Ground-state energy of soft matter on a line with the flat-topped repulsion exp(−(r/4.95)⁶)

Identical classical particles lie on a line at mean density 1, with the pair energy v(r) = exp(−(r/4.95)⁶). They may coincide. Bound e₀, the infimum of the energy per particle e over all periodic configurations, with any cell and any number of particles in it.

Bounds are rounded outwards (lower ones down, upper ones up). Unless stated otherwise, gaps come from the printed bounds, and shares of the gap are rounded so that they add up.

Poisson summation gives, for any smooth and rapidly falling radial h,
e = [ĥ(0) − h(0)]/2 + ½ Σ n (v − h)(r) + ½ Σ m ĥ(k),
where n is the mean number of partners at distance r, m ≥ 0 is the Bragg intensity at |k| > 0 (1 for each reciprocal vector of a lattice), and transforms use exp(−2πik·x). The first term is Cohn and Kumar's bound if h ≤ v and ĥ ≥ 0. Numerically v̂(0) = 9.184, and v̂ dips to −1.4 at k = 0.15, so h = v isn't allowed. The evenly spaced crystal has its first Bragg shell at 1.000, and putting that at the dip would take (1.000/0.15) = 6.7 particles per site.

The best trial crystal from a wider scan, and four of its rivals, with each pair on a site costing v(0) = 1. Both v and e use the unrounded r, and e covers all shells, with the tail bounded.
crystal | per site | first three r (n) on other sites | v(r) | e, at most
evenly spaced | 6 | 6 (12), 12 (12), 18 (12) | 0.0419, <10⁻¹², <10⁻¹² | 2.75163
evenly spaced | 7 | 7 (14), 14 (14), 21 (14) | 0.000336, <10⁻¹², <10⁻¹² | 3.003
evenly spaced | 8 | 8 (16), 16 (16), 24 (16) | 1.8×10⁻⁸, <10⁻¹², <10⁻¹² | 3.501
evenly spaced | 5 | 5 (10), 10 (10), 15 (10) | 0.346, <10⁻¹², <10⁻¹² | 3.729
evenly spaced | 3 | 3 (6), 6 (6), 9 (6) | 0.952, 0.0419, <10⁻¹² | 3.99
Thick alternating slabs of two crystals do better: evenly spaced with 7 per site (volume 0.89 per particle, e ≤ 3.13151) and evenly spaced with 6 per site (volume 1.02 per particle, e ≤ 2.66865). The lever rule gives them 2/13 and 11/13 of the particles, so e₀ ≤ 2.73986.

A certificate of degree 3. With x = 0.025πr² and y = πk²/0.025, the transform takes x, x², x³ times e⁻ˣ to 0.5 − y, 0.75 − 3y + y², 1.875 − 11.25y + 7.5y² − y³ times 0.025^(−1/2) e⁻ʸ. So
h = (0.9999 + 0.128x + 0.1583x² − 0.08724x³) e⁻ˣ has
ĥ = 0.025^(−1/2) (1.01905 + 0.37855y − 0.496y² + 0.08724y³) e⁻ʸ.
Interval arithmetic proves h ≤ v and ĥ ≥ 0. It's nearly tight at r = 0 (v = 1.000, h = 0.9999), r = 6.17 (v = 0.02351, h = 0.02343) and k = 0.16 (ĥ = 0.0021). With ĥ(0) = 6.4450 it gives e₀ ≥ 2.722.

Higher degrees, verified in the same way, with the best of five widths. Gaps are relative to the correlation energy, 1.852, by which the upper bound undercuts the 4.592 of uncorrelated particles. The shells (uncertified) are the first with a weight over 0.001 in the relaxed optimum, the cheapest n, m ≥ 0 that obey Poisson's formula to that degree. No configuration need have them.
degree | x/πr² | r (n) | k (m) | lower bound | gap | seconds (for that width)
3 | 0.025 | 0 (5.16), 6.173 (12.4) | 0.163 (2.02) | 2.7234 | 0.89% | 0.03
7 | 0.025 | 0 (5.17), 6.174 (12.3), 12.348 (12.4) | 0.162 (2), 0.324 (2) | 2.73003 | 0.53% | 0.05
15 | 0.06 | 0 (5.17), 6.174 (12.3), 12.346 (12.3) | 0.162 (2), 0.324 (2) | 2.73003 | 0.53% | 0.1
Degrees 27 and 41 gave no better verified bound. So 2.73003 ≤ e₀ ≤ 2.73986.

The gap, from unrounded values, shell by shell in the best trial state (within a slab, m is multiplied by its density):
crystal, per site | shell | n or m | share of gap
evenly spaced, 7 | r = 0 | 6 | under 0.1%
evenly spaced, 7 | r = 6.23 | 14 | 1.0%
evenly spaced, 7 | k = 0.161 | 2.25 | 0.2%
evenly spaced, 7 | k = 0.321 | 2.25 | 1.6%
evenly spaced, 6 | r = 0 | 5 | under 0.1%
evenly spaced, 6 | r = 6.12 | 12 | 5.8%
evenly spaced, 6 | k = 0.163 | 1.96 | 0.8%
evenly spaced, 6 | k = 0.327 | 1.96 | 7.8%
The density difference between the slabs, which is intensity near k = 0, supplies 79.7%. Farther shells supply 3.1%.

The last h also proves e₀ ≥ 3.23003ρ − 0.5 at every density ρ. If no two particles are closer than r₀, h ≤ v is only needed beyond it, and degree 41 gives e ≥ 2.73153 for r₀ = 0.05, e ≥ 2.73602 for r₀ = 0.1 and e ≥ 2.7537 for r₀ = 0.2. So no configuration that keeps all particles 0.2 apart can reach e₀.